Ground state of 11 particles with the logarithmic repulsion −ln r on an open cylinder

11 identical classical particles lie on the cylinder ρ = 1, 0 ≤ z ≤ 8 (ρ is the distance from the z axis). Each of the 55 pairs adds v = −ln r, with r the straight-line distance. Enclose the lowest energy E₀ over all configurations.

Bounds are rounded outwards (lower ones down, upper ones up). Gaps come from the printed bounds.

The tangent in r² at r = 6.12 gives v ≥ −1.3116 − 0.01335r² (rounded outwards). All points lie in a ball of squared radius 17, so Σ_pairs r² ≤ 2057, and E₀ ≥ −99.6. A regular 11-gon at ρ = 1 has the distances 0.563, 1.081, 1.511, 1.819, 1.98. Unrounded, they give v = 0.574, −0.0781, −0.413, −0.598, −0.683, so E₀ ≤ −13.1.

The best of 600 numerical descents (point group C2), with its particles grouped by place on the meridian, and with distances and energies from the unrounded positions:
particles | ρ | z | azimuths φ (°) | nearest r | Σv within
4 | 1 | 0 | 0 86 175 271 | 1.37 to 1.4 | −2.7666
1 | 1 | 2.509 | 222 | 2.44 | 0
1 | 1 | 4 | 72 | 2.44 | 0
1 | 1 | 5.491 | 282 | 2.44 | 0
4 | 1 | 8 | 58 144 233 329 | 1.37 to 1.4 | −2.7666
Pairs between rows add −4.2178 (1 with 2), −5.7687 (1 with 3), −6.9407 (1 with 4), −33.5153 (1 with 5), −0.8919 (2 with 3), −1.1464 (2 with 4), −6.9407 (2 with 5), −0.8919 (3 with 4), −5.7687 (3 with 5), −4.2178 (4 with 5). The total, verified and rounded up, gives E₀ ≤ −75.833.

Let K(x, x′) = Σ_m K_m(s, s′) cos m(φ − φ′), s being the place on the meridian. If each K_m is a positive semidefinite form in a few functions of s, then Σ_ij K, with i = j included, is a sum of squares. Subtracting it and sharing the one-body terms among the pairs gives E₀ ≥ 55 min [v − 2K(x, x′) + W(x) + W(x′)] with W = −K(x, x)/10. With functions adapted to the trial configuration above, a semidefinite program picks K at sampled positions, and the minimum is then bounded rigorously on small cells that cover all positions. Its dual, the relaxed optimum, is a pair distribution that no configuration need have. The table gives its (uncertified) particle count and mean z in zones cut midway between the rows above. Gaps are relative to 11a|v′(a)| = 11.0, with a = 1.40 the median nearest distance.
functions for m = 0, 1, … | relaxed optimum | lower bound | gap | seconds
5 1 | 5.04 at 0.11, 0.13 at 2.94, 0.63 at 3.99, 0.14 at 5.04, 5.06 at 7.89 | −80.88 | 46% | 5.7
6 4 | 4.19 at ≈0, 0.92 at 2.23, 0.8 at 4, 0.91 at 5.78, 4.18 at 8 | −77.11 | 12% | 5.6
9 6 4 | 4.23 at ≈0, 0.66 at 2.39, 1.22 at 4.01, 0.66 at 5.62, 4.23 at 8 | −76.119 | 2.6% | 6.7
11 10 8 5 | 4.27 at ≈0, 1.09 at 3.08, 0.31 at 4.06, 1.06 at 4.92, 4.27 at 8 | −75.946 | 1.0% | 9.6
13 12 12 11 8 5 | 4.27 at ≈0, 1.18 at 3.1, 0.11 at 4.02, 1.17 at 4.9, 4.27 at 8 | −75.944 | 1.0% | 12

A harmonic costs nothing on a thin ring where its own sum vanishes. On the trial's first row of 4, the unrounded angles give Σ_ij cos m(φ − φ′) = 0.02, 0.01, 0.13, 15.5, 0.41 for m = 1 to 5. Of the best kernel's gap of 0.111 (with shares from unrounded values), 47% is the trial's Σ_ij K, led by m = 0 (44%). Passing from sampled positions to whole cells loses 2%, and the rest is pairs above the minimum.

The number n of particles with 1.25 < z < 6.75 is 3 in the trial and 2.46 in the best kernel's relaxed optimum. Once n is fixed, pairs with two, one or no particles there can have separate minima. For n = 3 a new kernel gives 3 × (−1.335922) + 24 × (−1.357863) + 28 × (−1.40182) ≥ −75.848. One more kernel is made for n = 0 to 2 together and one for n = 4 to 11 together (26 s in all), and each n takes the best bound from any kernel, the earlier ones included:
n | E, at least
0 | −75.475
1 | −75.514
2 | −75.867
3 | −75.848
4 | −75.248
5 | −74.541
6 to 11 | −73.905
Bounds above −75.833 rule out all but n = 2 and 3 for a ground state. In all, −75.867 ≤ E₀ ≤ −75.833, a gap of 0.31% against the tangent's 216%.